Pairing of 23 active electrons in levels of a periodic 4×4 tight-binding lattice: quasi-spin bounds

The model keeps five levels at ε = 0, 2, 4, 6, 8 (in model units), with room for 1, 4, 6, 4, 1 time-reversed pairs. Of the 23 electrons, one in level 4 stays unpaired (seniority 1), and its fixed energy 6 is left out. With p_j pairs in level j, and S₊ = Σ S_j₊ creating a pair in any state,
H = 4 p₂ + 8 p₃ + 12 p₄ + 16 p₅ − G S₊S₋, G = 0.25.
Bound the lowest energy E in this sector.

Bounds are rounded outwards (lower ones down, upper ones up), and the terms that go into them to the safe side. Gaps come from the printed numbers, unless stated otherwise.

Blocking leaves Ω = 1, 4, 6, 3, 1 places for 11 pairs. The levels are quasi-spins 1/2, 2, 3, 3/2, 1/2, with S_j₊S_j₋ = p_j(Ω_j − p_j + 1). The Fermi sea p = (1, 4, 6, 0, 0) gives E ≤ 64 − 0.25·(1·1 + 4·1 + 6·1) = 61.25. The total quasi-spin is ≤ 15/2, so its Casimir gives S₊S₋ ≤ 11·5 = 55 and E ≥ 64 − 0.25·55 = 50.25. The state φ that attains 55 fills each level to 11/15, and has energy (11/15)·116 − 13.75 ≤ 71.317.

Pair vibrations (RPA). Close the lowest three levels, with eleven pairs and energy 64. Let b = S_j₋/√Ω_j above and S_j₊/√Ω_j below. Then b†b is at most the number of excitations and [b, b†] ≤ 1, so Bogoliubov's sum of squares for true bosons, if stable, still bounds H from below. Give the bosons the coupling 0.18, and bound the other 0.07 of G by the Casimir. The modes solve
1/z + 4/(z − 4) + 6/(z − 8) + 3/(12 − z) + 1/(16 − z) = 1/0.18.
At z = 9.8764 the left side is at most 0.101252 + 0.680689 + 3.197613 + 1.412696 + 0.163303 < 1/0.18, so this chemical potential is stable, and the roots below that are ≤ 0.1421, 4.605 and 9.8764. Their shifts from the closed levels give the zero-point energy, so E ≥ 64 − (0.1421 − 0) − (4.605 − 4) − (9.8764 − 8) − 0.07·55 ≥ 57.526.

Cauchy–Schwarz. Here the hole ordering S₊S₋ = S₋S₊ + 7 does better. With weights w = 0.021, 0.124, 0.366, 0.326, 0.163 of sum 1, S₋S₊ ≤ Σ S_j₋S_j₊/w_j, so H ≥ Σ f_j(p_j) − 1.75 with convex f_j:
f₁ = −(0.25/0.021)(p + 1)(1 − p), increments 11.905
f₂ = 4 p − (0.25/0.124)(p + 1)(4 − p), increments −0.032, 4.000, 8.032, 12.065
f₃ = 8 p − (0.25/0.366)(p + 1)(6 − p), increments 5.268, 6.634, 8.000, 9.366, 10.732, 12.098
f₄ = 12 p − (0.25/0.326)(p + 1)(3 − p), increments 11.233, 12.767, 14.301
f₅ = 16 p − (0.25/0.163)(p + 1)(1 − p), increments 17.534
The 11 smallest increments end at 12.065 (next: 12.098) and give p = (1, 4, 5, 1, 0), so E ≥ 0 + 16 + 35.9016 + 8.9325 − 1.5338 − 1.75 ≥ 57.550.

Two-level pieces. Write H as a sum of four pieces, each with one step of the spectrum and a share of G, so that E is at least the sum of their minima. With q pairs above level k, a piece is tridiagonal in q, for two quasi-spins that Perron–Frobenius makes maximal.
k | piece | quasi-spins | q | lowest ≥
1 | 4 q − 0.0025 S₊S₋ | 1/2, 7 | 10 to 11 | 39.8724
2 | 4 q − 0.0225 S₊S₋ | 5/2, 5 | 6 to 10 | 23.1947
3 | 4 q − 0.2225 S₊S₋ | 11/2, 2 | 0 to 4 | −4.1866
4 | 4 q − 0.0025 S₊S₋ | 7, 1/2 | 0 to 1 | −0.1101
Piece 1 has diagonal (39.8725, 43.89) and off-diagonal −0.0025·(√44). Shifted by −39.8724, its pivots are 0.000100, 1.3 > 0.
Piece 2 has diagonal (23.2125, 27.19, 31.2575, 35.415, 39.6625) and off-diagonal −0.0225·(√140, √192, √162, √80). Shifted by −23.1947, its pivots are 0.0178, 0.0136, 0.894, 12.1, 16 > 0.
Piece 4 has diagonal (−0.11, 3.8725) and off-diagonal −0.0025·(√44). Shifted by 0.1101, its pivots are 0.000100, 1.2 > 0.
Summing all four, E ≥ 58.770.

Barta. No off-diagonal element of H is positive, so E is at least the least local energy Hψ/ψ of any ψ > 0. With the amplitude Π x_j^p_j on each placement of the 11 pairs, Hψ/ψ = Σ 2ε_j p_j − G[11 + (Σ p_j/x_j)(Σ (Ω_j − p_j) x_j)]. For x = 1, 0.721, 0.447, 0.114, 0.0829, the five lowest of the 40 fillings p and the highest are
(1, 4, 6, 0, 0): 64 − 0.25·(11 + 19.9707·0.4249) ≥ 59.128
(1, 4, 3, 3, 0): 76 − 0.25·(11 + 39.5751·1.4239) ≥ 59.162
(1, 4, 2, 3, 1): 84 − 0.25·(11 + 49.4007·1.788) ≥ 59.167
(1, 0, 6, 3, 1): 100 − 0.25·(11 + 52.8014·2.884) ≥ 59.180
(0, 1, 6, 3, 1): 104 − 0.25·(11 + 53.1883·3.163) ≥ 59.191
(0, 4, 6, 0, 1): 80 − 0.25·(11 + 31.0334·1.342) ≥ 66.838
So E ≥ 59.128.

The projected BCS state (S₁₊ + 0.67 S₂₊ + 0.34 S₃₊ + 0.055 S₄₊ + 0.025 S₅₊)¹¹|blocked⟩/11! has a squared norm of about 1.61×10⁻⁷, the t¹¹ coefficient of (1 + t) (1 + 0.4489 t)⁴ (1 + 0.1156 t)⁶ (1 + 0.003025 t)³ (1 + 0.000625 t). It has ⟨p⟩ ≈ 0.993, 3.94, 5.64, 0.402, 0.0293 and, from unrounded values, Σ 2ε_j⟨p_j⟩ ≤ 66.15167 and ⟨S₊S₋⟩ ≥ 23.76512, so E ≤ 66.15167 − 0.25·23.76512 ≤ 60.2104. Barta's least and greatest local energies Hψ/ψ for a converged ψ > 0 (40 components, 20 ms) give 60.1680 ≤ E ≤ 60.1681, with ⟨p⟩ ≈ 0.993, 3.93, 5.63, 0.417, 0.0303. That upper bound is a gain of 1.0819 on the sea, of which this projected state misses 3.9%.

The column G = 0.25 gives the gap from each lower bound above to 60.1681, as a share of that gain. The other two use their own gains, and retuned, unrounded bounds.
method | G = 0.0625 | G = 0.25 | G = 1 | time
Casimir | 8036% | 917% | 67% | <1 ms
bosons | 3.7% | 244% | 39% | 80 ms
Cauchy–Schwarz | 753% | 242% | 46% | 0.1 s
two-level pieces | 61% | 129% | 9.2% | 0.2 s
Barta | 239% | 96% | 2.9% | 40 ms